4-state Potts chain, with J₁ and J₃

Each site of an infinite chain has a colour s, which is a, b, c or d. The energy is the sum over i of w = J₁δ(sᵢ₋₁, sᵢ) + J₃δ(sᵢ₋₃, sᵢ). Bound the least energy per site, E₀, over all sequences, for (J₁, J₃) = (−8, 5), (−3, 1), (−1, 2) and (−8, 1).

The colours are equivalent, so after each step they are renamed in order of first appearance in the state. A sequence is a walk v → v′ on 5 states, the last three symbols, and w(x) is the cost of appending x. For any function u, u(v′) − u(v) telescopes, so E₀ ≥ min [w + u(v′) − u(v)] over all steps. Any cycle's mean cost is an upper bound, and the best u reaches the minimum mean cycle.

For (−8, 5), no step is cheaper than appending b to aab, so E₀ ≥ −8. Let fₖ(v) = min [w + fₖ₋₁(v′)], with f₀ = 0, be the least cost of k steps from v.

v | w(a) | w(b) | w(c) | w(d) | f₁ | f₂ | f₃ | f₄
aaa | −3 | 0 | 0 | 0 | −3 | −8 | −16 | −19
aab | 5 | −8 | 0 | 0 | −8 | −16 | −19 | −24
aba | −3 | 0 | 0 | 0 | −3 | −11 | −16 | −19
abb | 5 | −8 | 0 | 0 | −8 | −11 | −16 | −24
abc | 5 | 0 | −8 | 0 | −8 | −16 | −19 | −24

Cutting the walk into free pieces of k steps gives E₀ ≥ min fₖ/k = −8, −8, −19/3, −6. Karp's algorithm finds the cycle (aaabbb), which gives E₀ ≤ −16/3, leaving gaps of 26%, 26%, 9.7%, 6.5%. Gaps are relative to the full range of the energy per site, from the minimum to the maximum mean cycle, 31/3. Take u = min [fₖ + (16/3)k] over k = 0 to 4. Then no excess Δ = w + u(v′) − u(v) + 16/3 is negative:

v | u | Δ(a) | Δ(b) | Δ(c) | Δ(d)
aaa | 0 | 7/3 | 0 | 0 | 0
aab | −16/3 | 46/3 | 0 | 16/3 | 16/3
aba | −1/3 | 0 | 16/3 | 1/3 | 1/3
abb | −8/3 | 23/3 | 0 | 8/3 | 8/3
abc | −16/3 | 31/3 | 31/3 | 0 | 16/3

Δ vanishes along aab → abb → aaa → aab, which repeats (aaabbb), so E₀ = 2J₁/3 = −16/3. In all, 5 steps on 3 states lie on such cycles. The largest eigenvalue of their adjacency matrix is the root 1.4422 of x³ − 3, whose logarithm, 0.366, is the residual entropy per site. Now vary J₁ alone. As E₀ is concave, certificates at the crossings and limits (not shown) prove the whole table.

a ground state | E₀ | range
(a) | 5 + J₁ | J₁ ≤ −15
(aaabbb) | 2J₁/3 | −15 ≤ J₁ ≤ 0
(ab) | 0 | J₁ ≥ 0

For (−3, 1), no step is cheaper than appending b to aab, so E₀ ≥ −3.

v | w(a) | w(b) | w(c) | w(d) | f₁ | f₂ | f₃ | f₄
aaa | −2 | 0 | 0 | 0 | −2 | −4 | −6 | −8
aab | 1 | −3 | 0 | 0 | −3 | −6 | −8 | −10
aba | −2 | 0 | 0 | 0 | −2 | −5 | −7 | −9
abb | 1 | −3 | 0 | 0 | −3 | −5 | −7 | −9
abc | 1 | 0 | −3 | 0 | −3 | −6 | −8 | −10

So E₀ ≥ min fₖ/k = −3, −3, −8/3, −5/2. Karp's algorithm finds the cycle (a), which gives E₀ ≤ −2, leaving gaps of 33%, 33%, 22%, 17%. Gaps are relative to the full range, 3. Take u = min [fₖ + 2k] over k = 0 to 4. Then no excess Δ = w + u(v′) − u(v) + 2 is negative:

v | u | Δ(a) | Δ(b) | Δ(c) | Δ(d)
aaa | 0 | 0 | 0 | 0 | 0
aab | −2 | 4 | 0 | 2 | 2
aba | −1 | 0 | 2 | 1 | 1
abb | −1 | 2 | 0 | 1 | 1
abc | −2 | 3 | 3 | 0 | 2

Δ vanishes along aaa → aaa, which repeats (a), so E₀ = J₁ + J₃ = −2. Other cycles, such as (aaabbb), have no excess either. In all, 6 steps on 3 states lie on such cycles. The largest eigenvalue of their adjacency matrix is the root 1.8637 of x³ − x² − 3, whose logarithm, 0.623, is the residual entropy per site. Now vary J₁ alone.

a ground state | E₀ | range
(a) | 1 + J₁ | J₁ ≤ −3
(aaabbb) | 2J₁/3 | −3 ≤ J₁ ≤ 0
(ab) | 0 | J₁ ≥ 0

For (−1, 2), no step is cheaper than appending b to aab, so E₀ ≥ −1.

v | w(a) | w(b) | w(c) | w(d) | f₁ | f₂ | f₃ | f₄
aaa | 1 | 0 | 0 | 0 | 0 | −1 | −2 | −2
aab | 2 | −1 | 0 | 0 | −1 | −2 | −2 | −3
aba | 1 | 0 | 0 | 0 | 0 | −1 | −2 | −2
abb | 2 | −1 | 0 | 0 | −1 | −1 | −2 | −3
abc | 2 | 0 | −1 | 0 | −1 | −2 | −2 | −3

So E₀ ≥ min fₖ/k = −1, −1, −2/3, −3/4. Karp's algorithm finds the cycle (aaabbb), which gives E₀ ≤ −2/3, leaving gaps of 13%, 13%, 0, 3.1%. Gaps are relative to the full range, 8/3. Take u = min [fₖ + (2/3)k] over k = 0 to 4. Then no excess Δ = w + u(v′) − u(v) + 2/3 is negative:

v | u | Δ(a) | Δ(b) | Δ(c) | Δ(d)
aaa | 0 | 5/3 | 0 | 0 | 0
aab | −2/3 | 10/3 | 0 | 2/3 | 2/3
aba | 0 | 4/3 | 2/3 | 0 | 0
abb | −1/3 | 7/3 | 0 | 1/3 | 1/3
abc | −2/3 | 8/3 | 4/3 | 0 | 2/3

Δ vanishes along aab → abb → aaa → aab, which repeats (aaabbb), so E₀ = 2J₁/3 = −2/3. In all, 5 steps on 3 states lie on such cycles. The largest eigenvalue of their adjacency matrix is the root 1.4422 of x³ − 3, whose logarithm, 0.366, is the residual entropy per site. Now vary J₁ alone.

a ground state | E₀ | range
(a) | 2 + J₁ | J₁ ≤ −6
(aaabbb) | 2J₁/3 | −6 ≤ J₁ ≤ 0
(ab) | 0 | J₁ ≥ 0

For (−8, 1), no step is cheaper than appending b to aab, so E₀ ≥ −8.

v | w(a) | w(b) | w(c) | w(d) | f₁ | f₂ | f₃ | f₄
aaa | −7 | 0 | 0 | 0 | −7 | −14 | −21 | −28
aab | 1 | −8 | 0 | 0 | −8 | −16 | −23 | −30
aba | −7 | 0 | 0 | 0 | −7 | −15 | −22 | −29
abb | 1 | −8 | 0 | 0 | −8 | −15 | −22 | −29
abc | 1 | 0 | −8 | 0 | −8 | −16 | −23 | −30

So E₀ ≥ min fₖ/k = −8, −8, −23/3, −15/2. Karp's algorithm finds the cycle (a), which gives E₀ ≤ −7, leaving gaps of 13%, 13%, 8.3%, 6.3%. Gaps are relative to the full range, 8. Take u = min [fₖ + 7k] over k = 0 to 4. Then no excess Δ = w + u(v′) − u(v) + 7 is negative:

v | u | Δ(a) | Δ(b) | Δ(c) | Δ(d)
aaa | 0 | 0 | 5 | 5 | 5
aab | −2 | 9 | 0 | 7 | 7
aba | −1 | 0 | 7 | 6 | 6
abb | −1 | 7 | 0 | 6 | 6
abc | −2 | 8 | 8 | 0 | 7

Δ vanishes along aaa → aaa, which repeats (a), so E₀ = J₁ + J₃ = −7. No other cycle ties. Now vary J₁ alone.

a ground state | E₀ | range
(a) | 1 + J₁ | J₁ ≤ −3
(aaabbb) | 2J₁/3 | −3 ≤ J₁ ≤ 0
(ab) | 0 | J₁ ≥ 0